Thermal correlation of the spin-½ Heisenberg antiferromagnet in a field on the medial martini lattice at T = 16

The infinite medial martini lattice has sites A to F in each cell (x,y). The bonds are A–B, A–C, A–E(1,−1), A–F(0,−1), B–C, B–D, B–E, C–D, C–F, D–E, D–F, E–F(−1,0) and their translates, where a bare letter means cell 0. Each site has Pauli matrices σ = (X, Y, Z), and H is the sum of σᵢ·σⱼ over bonds and −2 Zᵢ over sites. Bound ⟨Z₁Z₂⟩, where spin 1 is on A and spin 2 is on B, in any equilibrium state at temperature T = 16 that has all of H's symmetries.

Bounds are rounded outwards (lower ones down, upper ones up), unless marked "about". Gaps come from the printed numbers.

In equilibrium no local operator a can lower the free energy, which gives the energy–entropy balance ⟨a†[H,a]⟩/T ≥ ⟨a†a⟩ ln(⟨a†a⟩/⟨aa†⟩). The right side is convex, and so at least its tangent (1 + t)⟨a†a⟩ − c⟨aa†⟩ whenever c ≥ eᵗ.

Number the nearby sites 3 = C, 4 = E(1,−1), 5 = F(0,−1), 6 = D, 7 = E. Then [H, X₁] = −2iZ₁Y₂ + 2iY₁Z₂ − 2iZ₁Y₃ + 2iY₁Z₃ − 2iZ₁Y₄ + 2iY₁Z₄ − 2iZ₁Y₅ + 2iY₁Z₅ − 4iY₁ and [H, Z₁] = −2iY₁X₂ + 2iX₁Y₂ − 2iY₁X₃ + 2iX₁Y₃ − 2iY₁X₄ + 2iX₁Y₄ − 2iY₁X₅ + 2iX₁Y₅, and so on. Symmetry, with complex conjugation, reduces the averages needed below to m₁ = ⟨Z₁Z₂⟩, m₂ = ⟨Z₂⟩, m₃ = ⟨X₁X₂⟩, m₄ = ⟨Z₁⟩, m₅ = ⟨X₂X₃⟩ and m₆ = ⟨Z₂Z₃⟩. Each inequality is scaled to whole numbers.

For an upper bound:
a = X₂ − iY₂ has ⟨a†a⟩ = 2 + 2m₂, ⟨aa†⟩ = 2 − 2m₂ and ⟨a†[H,a]⟩ = 8 − 8m₁ − 8m₃ − 8m₄ − 8m₅ − 8m₆, and with t = 1/8, c = 17/15 gives 31 − 30m₁ − 271m₂ − 30m₃ − 30m₄ − 30m₅ − 30m₆ ≥ 0.
a = X₂ + iY₂ has ⟨a†a⟩ = 2 − 2m₂, ⟨aa†⟩ = 2 + 2m₂ and ⟨a†[H,a]⟩ = −8 − 8m₁ + 16m₂ − 8m₃ + 8m₄ − 8m₅ − 8m₆, and with t = −1/8, c = 23/26 gives −25 − 26m₁ + 235m₂ − 26m₃ + 26m₄ − 26m₅ − 26m₆ ≥ 0.
The positive operator (1 + X₁X₃)(1 + Y₁Y₃) gives 1 − m₁ + 2m₃ ≥ 0.
The positive operator (1 + X₂X₃)(1 + Y₂Y₃) gives 1 + 2m₅ − m₆ ≥ 0.
The positive operator (1 + Z₂Z₃)(1 − Z₁Z₃) gives 1 − 2m₁ + m₆ ≥ 0.
Added with weights 6, 7, 181, 181, 543, these make 916 − 1629m₁ + 19m₂ + 2m₄ ≥ 0. As no m exceeds 1 in size, m₁ ≤ 937/1629, about 0.575.

Imposing this for every a on k connected sites, at 12 equally spaced t up to ±0.55, with stationarity and positive density matrices on k + 1 sites, is a semidefinite program. Gaps are relative to the size of the last interval's midpoint, −0.0520.
k | shapes of k sites | unknown averages | m₁ ≥ | m₁ ≤ | gap | time
1 | 2 | 8 | −1.000 | 1.000 | 3846% | 0.2 s
2 | 3 | 38 | −0.151 | 0.004 | 298% | 0.4 s
3 | 7 | 229 | −0.082 | −0.022 | 115% | 14 s

At k = 3, the range is [−0.959, 1.000] without the balance inequalities, [−0.117, −0.015] with only the negative t, [−0.083, −0.019] with only the positive t, and [−0.083, −0.021] with four t up to ±0.45. Leaving out stationarity changes neither end by as much as 0.001. At other temperatures, with the t spaced to suit, it is [−0.017, −0.012] at T = 64, [−0.036, −0.020] at T = 32, [−0.202, 0.009] at T = 8 and [−0.393, 0.094] at T = 4.